Bounds on the spin states of a square-planar d³ complex

The cluster has seven orbitals and seven electrons, with model parameters in eV:
- ion A: orbitals xz, yz, xy, z² and x²−y² at ε = −3.6, with x²−y² raised by 1.5; U = 4, J = 0.6
- ligand L: orbitals z² and x²−y² at ε = 0; no interaction
Each atom has Σ εᵢnᵢ + U Σ nᵢ↑nᵢ↓, plus Kanamori's (U − 5J/2)nᵢnⱼ − 2J Sᵢ·Sⱼ + J(c†ᵢ↑c†ᵢ↓cⱼ↓cⱼ↑ + h.c.) for each pair of its orbitals. The hopping −t Σσ (c†ᵢσ cⱼσ + h.c.) has t = 0.8 for A(z²)–L(z²); t = 1.36 for A(x²−y²)–L(x²−y²). Ligand orbitals are named after the d orbitals whose symmetry they share.

E(S) is this finite model's lowest energy with total spin S, measured from −4.2 eV, the rounded minimum without hopping. Which spin is lowest, and how much of the Hilbert space does a proof need?

Bounds are rounded outwards (lower ones down, upper ones up, after a tiny safety margin that can shift even round values). Differences and percentages come from the printed numbers.

Write n(s) for an atom with n electrons and spin s. The atomic multiplets used below are
- A: 3(3/2) at −4.2; 3(1/2) at −2.4 and −1.075; 4(2) at −1.2 and 0.3; 4(1) at 1.2, 2.130 and 2.7; 4(0) at 2.4, 3.330 and 3.9; 5(5/2) at 5.5; 5(3/2) at 8.5
- L: 0 for any filling

Sort the states of spin S into classes by the multiplet on each atom. If a state's parts have lengths xₖ, then ⟨H⟩ ≥ Σ fₖxₖ² − 2Σ τₖₗxₖxₗ, where fₖ is class k's atomic energy and τₖₗ, for l < k, is the norm of the hopping between two classes. So this comparison matrix's lowest eigenvalue bounds E(S) from below. H also conserves the parity of the electron count in each of {A(z²), L(z²)}, {A(x²−y²), L(x²−y²)}, A(xz), A(yz) and A(xy), so each parity sector can have its own matrix, and E(S) is at least the least of their bounds. Numerically a lowest state lies in (even, even, odd, even, even) for S = 1/2 and (even, even, odd, odd, odd) for S = 3/2 and 5/2. There the matrix has 36 classes for S = 1/2, 16 classes for S = 3/2 and seven classes for S = 5/2, of which the table lists the main ones.

class | A L | f | τ to earlier rows, S = 1/2 | τ to earlier rows, S = 3/2 | τ to earlier rows, S = 5/2 | x² at the bound, S = 3/2 | true weight
1 | 3(3/2) 4(0) | 0 | no such state | – | no such state | 0.812 | 0.825
2 | 3(1/2) 4(0) | 1.8 | – | no such state | no such state | – | –
3 | 4(2) 3(1/2) | 3 | no such state | 0.894 to 1 | – | 0.063 | 0.058
4 | 3(1/2) 4(0) | 3.125 | – | no such state | no such state | – | –
5 | 4(2) 3(1/2) | 4.5 | no such state | 1.52 to 1 | – | 0.078 | 0.076
6 | 4(1) 3(1/2) | 5.4 | 0.980 to 2 | 0.693 to 1 | no such state | 0.014 | 0.012
7 | 4(1) 3(1/2) | 6.33 | 0.539 to 2, 0.817 to 4 | no such state | no such state | – | –
8 | 4(0) 3(1/2) | 6.6 | 0.566 to 2 | no such state | no such state | – | –
9 | 4(1) 3(1/2) | 6.9 | 1.67 to 2 | 1.18 to 1 | no such state | 0.022 | 0.022
10 | 4(0) 3(1/2) | 7.53 | 0.311 to 2, 0.472 to 4 | no such state | no such state | – | –
11 | 4(0) 3(1/2) | 8.1 | 0.962 to 2 | no such state | no such state | – | –
12 | 5(5/2) 2(0) | 9.7 | no such state | no such state | 0.962 to 3, 0.566 to 5 | – | –
13 | 5(5/2) 2(1) | 9.7 | no such state | 1.49 to 3, 0.876 to 5 | 1.14 to 3, 0.669 to 5 | 0.004 | 0.003
14 | 5(3/2) 2(1) | 12.7 | 1.57 to 6, 0.924 to 9 | 0.745 to 3, 0.438 to 5, 1.24 to 6, 0.730 to 9 | 1.22 to 3, 0.716 to 5 | 0.002 | 0.0008
the rest | … | … | … | … | … | 0.005 | 0.003

With their entries unrounded, the whole matrices' lowest eigenvalues are at least 0.731, −1.009 and 2.491. Next, keep all states below a cut in f. Alone they give an upper bound. Keeping their coupling to the rest, whose own block is replaced by floors from its comparison matrix, gives a lower bound. For S = 3/2 the cuts keep 4, 10, 38, 111 and 261 of 392 states. The last row is a verified diagonalization, and the others took 4.2 s in all.

method | E(1/2) | E(3/2) | E(5/2)
classes by charge alone | ≥ 0.596 | ≥ −1.352 | ≥ 2.473
classes by multiplet | ≥ 0.442 | ≥ −1.203 | ≥ 2.258
classes by multiplet and parity | ≥ 0.731 | ≥ −1.009 | ≥ 2.491
cut at 1 eV | ≥ 0.731 | [−1.009, 0.001] | ≥ 2.491
cut at 3 eV | [0.731, 1.801] | [−1.009, 0.001] | ≥ 2.491
cut at 6 eV | [0.731, 1.551] | [−1.009, −0.734] | [2.491, 3.001]
cut at 10 eV | [0.822, 0.935] | [−0.983, −0.918] | [2.532, 2.684]
cut at 16 eV | [0.856, 0.879] | [−0.975, −0.971] | [2.534, 2.545]
all states | [0.8569, 0.8570] | [−0.9738, −0.9737] | [2.5341, 2.5342]

For S = 3/2 the multiplet bound in the sector shown misses the last row's upper end by 0.0353 eV, or 3.6% of |E(3/2)|, which measures the gain from hopping. Making the true state's couplings between classes all negative changes nothing, so the slack comes from its parts not attaining the norms and floors. Finer classes needn't help: for S = 1/2 and 5/2, splitting the charge classes by multiplet lowers the bound. The ground state is a quartet, as the same diagonalization puts the spins not shown at or above 9.69 eV, and the doublet is 1830.6 to 1830.8 meV higher. Given its upper bound, the rows down to classes by charge alone already exclude the other spins shown.

With every hopping scaled, the bound by multiplet and parity and a numerical eigenvector give these brackets.

factor | E(1/2) | E(3/2) | E(5/2) | width/|E(3/2)|
0.25 | [1.7307, 1.7364] | [−0.06662, −0.06642] | [2.96961, 2.96984] | 0.30%
0.5 | [1.525, 1.550] | [−0.2633, −0.2604] | [2.8768, 2.8803] | 1.1%
1.5 | [−0.509, −0.164] | [−2.142, −2.012] | [1.844, 1.995] | 6.5%
2 | [−2.105, −1.417] | [−3.569, −3.277] | [0.980, 1.300] | 8.9%